Free energy of the spin-½ Heisenberg antiferromagnet on the bilayer triangular lattice with two types of bond at T = 5

The infinite bilayer triangular lattice has sites A and B in each cell (x,y). With a bare letter meaning cell 0, the bonds of type 1 are the translates of A–A(1,0), A–A(0,1), A–A(1,−1) and A–B; those of type 2 are the translates of B–B(1,0), B–B(0,1) and B–B(1,−1). Each site has Pauli matrices σ = (X, Y, Z), and H is the sum of σᵢ·σⱼ over bonds of type 1 and (1/2) σᵢ·σⱼ over bonds of type 2. Bound f = −T ln tr e^(−H/T) per site.

Bounds are rounded outwards (lower ones down, upper ones up). Gaps and their scale Δ come from the printed numbers, and Δ is rounded up.

Cover the lattice with copies of a tile of N sites. The product of their Gibbs states gives Nf ≤ −T ln tr e^(−H_tile/T) + ⟨cut bonds⟩ (Gibbs–Bogoliubov). For a lower bound, put bonds related by H's symmetries in one class, and divide each coupling in the tile by the share of its class that the tiles keep. H is then the mean of that tiling's symmetric images, and as f is concave in H, Nf is at least the scaled tile's free energy.

The tile 1 = A, 2 = B has these levels.
total spin 0: −3
total spin 1: 1
The trace is e^(3/5) + 3e^(−1/5) ≈ 4.2783, and the cut bonds average zero, so f ≤ −3.6338. It lacks a class of bond, and so gives no lower bound.

The tile 1 = A(0,−1), 2 = B(0,−1), 3 = A, 4 = B, repeated by (1,0) and (0,2), has these levels.
total spin 0: (−7 − 2√13)/2, (−7 + 2√13)/2
total spin 1: (−3 − 2√5)/2, −1/2, (−3 + 2√5)/2
total spin 2: 7/2
The trace is e^(1.421) + 3e^(0.7472) + 3e^(1/10) + e^(−0.021) + 3e^(−0.147) + 5e^(−7/10) ≈ 19.842, so f ≤ −3.7347. Scaling 1–3, 2–4 by 6 makes the trace e^(5.47414) + 3e^(3.0649) + 3e^(0.535) + e^(−1.07) + 3e^(−7/5) + 5e^(−11/5) ≈ 309.501, so f ≥ −7.1688.

The tile 1 = A, 2 = B, 3 = A(1,0), 4 = B(1,0), 5 = A(0,1), 6 = B(0,1), repeated by (3,0) and (1,1), has these levels.
total spin 0: (−10 − √145)/2, −11/2 (×2), −3/2, (−10 + √145)/2
total spin 1: (−6 − √73)/2 (×2), −11/2, −9/2, −3/2 (×2), (−6 + √73)/2 (×2), 5/2
total spin 2: −3/2 (×2), 7/2 (×3)
total spin 3: 15/2
The trace is e^(2.20) + 6e^(1.45) + 5e^(11/10) + 3e^(9/10) + 17e^(3/10) + … ≈ 96.40, so f ≤ −3.8070. Scaling 1–3, 2–4, 1–5, 3–5, 2–6, 4–6 by 3 makes the trace e^(3.82) + 11e^(29/10) + 3e^(2.45) + e^(21/10) + 6e^(1.05) + … ≈ 334.7, so f ≥ −4.8444.

These are the bounds from the tiles found to keep the most squared coupling, with times that leave out that search.
N | bonds kept | f ≥ | f ≤ | time
2 | 1 of 7 | – | −3.6338 | <0.01 s
4 | 4 of 14 | −7.1688 | −3.7347 | 0.01 s
6 | 9 of 21 | −4.8444 | −3.8070 | 0.02 s
8 | 14 of 28 | −4.6802 | −3.8459 | 0.04 s
10 | 19 of 35 | −4.5623 | −3.8682 | 0.2 s
12 | 24 of 42 | −4.5057 | −3.8831 | 3 s

Now order the sites by y, then x, then letter. Give each a shield, a few earlier sites, and let h be its bonds to earlier sites. By strong subadditivity, f is at least the mean over sites of ⟨h⟩ − T[S(site and shield) − S(shield)]. Each term alone is at least −T ln λmax(R), where R is e^(−h/T) traced over the site.
A has the earlier neighbours A(−1,0), A(1,−1), A(0,−1), and R has eigenvalues 2.139 (×4), 2.725 (×4). Its shield then grows by A(2,−1), B(−1,0), B(1,−1).
B has the earlier neighbours A, B(−1,0), B(1,−1), B(0,−1), and R has eigenvalues 2.037 (×2), 2.077 (×3), 2.218 (×6), 2.446 (×5). Its shield then grows by B(2,−1), A(−1,0).
So −(5/2) ln(2.725 × 2.446) gives f ≥ −4.75. The Markov entropy decomposition instead minimizes that mean over density matrices that agree wherever their images under H's symmetries overlap, with shields grown to k sites. Its gap to the best tiling's f ≤ −3.8831 is given relative to Δ = 0.665, the most that the best lower bound lets f lie below −T ln 2.
k | unknown averages | f ≥ | gap/Δ | time
3 | 21 | −4.2682 | 58% | 0.2 s
4 | 39 | −4.2131 | 50% | 0.3 s
5 | 179 | −4.1410 | 39% | 2 s
6 | 639 | −4.1299 | 37% | 10 s

These are some uncertified averages in the density matrices that attain those bounds, with a dash where none of them holds the sites.
average | k = 3 | k = 4 | k = 6
⟨XX⟩ on A, A(1,0) | −0.173 | −0.156 | −0.155
⟨XX⟩ on A, B | −0.256 | −0.256 | −0.238
⟨XX⟩ on B, B(1,0) | −0.138 | −0.138 | −0.097
⟨ZZ⟩ on A, A(2,−1) | 0.333 | 0.088 | 0.089
⟨ZZ⟩ on A(−1,0), A(2,−1) | – | −0.178 | −0.193
⟨ZZ⟩ on A(0,−1), A(2,−1) | – | −0.114 | −0.084
⟨ZZ⟩ on A, B(−1,0) | 0.206 | 0.206 | 0.061
⟨ZZ⟩ on B(−1,0), B(1,−1) | 0.333 | 0.333 | 0.064

With translations as the only lattice symmetry, k = 5 gives −4.1809. For comparison, the high-temperature series −T ln 2 − (57/16)T⁻¹ + (19/16)T⁻² + (1075/128)T⁻³ is no bound. It is set beside the bounds on f here.
T | k = 5 ≥ | tiles ≤ | series
20 | −14.039 | −13.970 | −14.037
10 | −7.279 | −7.146 | −7.267
5 | −4.141 | −3.883 | −4.064
5/2 | −2.958 | −2.488 | −2.430
5/4 | −2.748 | −2.056 | 1.344